Local energies of the spin-(1, ½) Heisenberg chain with single-ion anisotropy

Each cell n ∈ ℤ has spins aₙ and bₙ of lengths 1 and ½ (ħ = 1), and

H = Σₙ [aₙ·bₙ + bₙ·aₙ₊₁ − 0.5 (aᶻₙ)²].

Bound the ground-state energy per cell, e, by Barta's inequality with Jastrow functions.

Bounds are rounded outwards (lower ones down, upper ones and ⟨H⟩ up), but values after ≈ are rounded to the nearest. Gaps come from the printed bounds.

Turning every aₙ by π about z leaves no positive off-diagonal element. The ground state is then nonnegative, so for any ψ > 0, e is an average of the local energy Hψ/ψ per cell over configurations, and at least its minimum. For spins of length s and z component m, put ψ = φ Π √binomial(2s, s + m). A step from m to m ± 1 then contributes s ∓ m in place of a square root. A pattern lists the sites in the order a₁, b₁, a₂, … and repeats. In patterns, +, 0 and − are m = 1, 0 and −1.

For φ = 1 the local energy is 0.5 on +↑, −3.5 on +↓, −1 on 0↑, −1.5 on +↑+↓ and −2.25 on +↓0↓, and a search of all patterns finds nothing lower than −3.5.

For φ = Πₙ u^((aᶻₙ)²), lowering aᶻₙ and raising bᶻₙ multiplies φ by u^(−2aᶻₙ + 1); lowering bᶻₙ and raising aᶻₙ₊₁, by u^(2aᶻₙ₊₁ + 1) (with the values before the move).

pattern | local energy | at u = 7/3
+↑ | 0.5 | 0.5000
+↓ | −1.5 − 2u⁻¹ | −2.3571
0↑ | −u | −2.3333
+↑+↓ | −0.5 − u⁻¹ | −0.9286
+↓0↓ | −0.75 − u⁻¹ − 0.5u | −2.3452

Each piece of the local energy depends on at most two consecutive spins, so a configuration is a path through overlapping words, and the lowest is a cycle. The table shows a few, including the lowest from a search of them all, the pattern +↓, so e ≥ −33/14 ≈ −2.3571.

For φ = Πₙ u^((aᶻₙ)²) v^(2 (aᶻₙbᶻₙ + bᶻₙaᶻₙ₊₁)), lowering aᶻₙ and raising bᶻₙ multiplies φ by u^(−2aᶻₙ + 1) v^(−2bᶻₙ₋₁ + 2aᶻₙ + 2aᶻₙ₊₁ − 1); lowering bᶻₙ and raising aᶻₙ₊₁, by u^(2aᶻₙ₊₁ + 1) v^(−2aᶻₙ − 2aᶻₙ₊₁ + 2bᶻₙ₊₁ − 1).

pattern | local energy | at u = 8/7, v = 3/4
+↑ | 0.5 | 0.5000
+↓ | −1.5 − 2u⁻¹v⁴ | −2.0537
0↑ | −u | −1.1429
+↑+↓ | −0.5 − u⁻¹v² | −0.9922
+↑−↓ | −0.5 − u⁻¹v⁻² | −2.0556
0↑0↓ | −uv⁻² | −2.0317

With words of four spins, the search finds no cycle below the pattern +↑−↓, so e ≥ −37/18 ≈ −2.0556.

For φ = Πₙ u^((aᶻₙ)²) v^(2 (aᶻₙbᶻₙ + bᶻₙaᶻₙ₊₁)) w^(aᶻₙaᶻₙ₊₁) t^(2 bᶻₙbᶻₙ₊₁), lowering aᶻₙ and raising bᶻₙ multiplies φ by u^(−2aᶻₙ + 1) v^(−2bᶻₙ₋₁ + 2aᶻₙ + 2aᶻₙ₊₁ − 1) w^(−aᶻₙ₋₁ − aᶻₙ₊₁) t^(2bᶻₙ₋₁ + 2bᶻₙ₊₁); lowering bᶻₙ and raising aᶻₙ₊₁, by u^(2aᶻₙ₊₁ + 1) v^(−2aᶻₙ − 2aᶻₙ₊₁ + 2bᶻₙ₊₁ − 1) w^(aᶻₙ + aᶻₙ₊₂) t^(−2bᶻₙ₋₁ − 2bᶻₙ₊₁).

pattern | local energy | at u = 11/8, v = 11/14, w = 7/6, t = 15/16
+↑ | 0.5 | 0.5000
+↓ | −1.5 − 2u⁻¹v⁴w⁻²t⁻² | −1.9634
0↑ | −ut⁻² | −1.5644
+↑+↓ | −0.5 − u⁻¹v²w⁻²t² | −0.7899
+↑−↓ | −0.5 − u⁻¹v⁻²w²t² | −1.9093
0↑0↓ | −uv⁻²t² | −1.9576
+↓0↑0↓ | −0.5 − (2/3)u⁻¹v² − (1/3)(uv⁻²wt² + uw⁻¹) | −1.9535
+↑0↓+↓0↑ | −0.25 − 0.5u⁻¹v² − 0.25(uv⁻⁴w² + uw⁻²) | −1.9547

With words of six spins, the search finds no cycle below the pattern +↓, so e ≥ −1.9634.

A matrix-product state of bond dimension 32 gives e ≤ −1.88184. Each row below optimizes one factor for every product of z components of its type and of even degree. Distances count places in the order above. The factors printed above were simplified, so a row of the same type can do better. A gap is the distance to −1.88184 as a fraction of that bound's depth below the infinite-temperature energy of −1/3.

products | factors | e ≥ | gap | some lowest patterns | ⟨H⟩ in ψ | time
one site | 1 | −2.351 | 30% | 0↓, −↑ | −1.143 | 0.01 s
pairs, distance ≤ 1 | 3 | −2.049 | 11% | −↑, +↑−↓, +↓−↑ | −1.687 | 0.02 s
pairs, distance ≤ 2 | 5 | −1.957 | 4.9% | −↑, +↑−↓, +↓−↑ | −1.655 | 0.01 s
pairs, distance ≤ 3 | 7 | −1.941 | 3.8% | −↑, +↑−↓, +↓−↑ | −1.715 | 0.04 s
pairs, distance ≤ 4 | 9 | −1.930 | 3.1% | +↓, −↑, +↑−↑−↓ | −1.713 | 0.2 s
degree ≤ 4, distance ≤ 2 | 9 | −1.922 | 2.6% | +↓, 0↑, −↑ | −1.708 | 0.06 s
degree ≤ 4, distance ≤ 3 | 19 | −1.899 | 1.1% | +↓, −↑, +↑+↑−↓−↓ | −1.777 | 0.2 s

So local energies and that state give −1.899 ≤ e ≤ −1.88184. The lower bound comes from the optimized factors of the row “degree ≤ 4, distance ≤ 3”, by a separate certificate that is not printed. For comparison, locally translation-invariant density matrices on seven spins give e ≥ −1.88249 (1 s), a gap of 0.00065, which is 26 times narrower than the 0.01716 of local energies. Altogether, with those density matrices, −1.88249 ≤ e ≤ −1.88184.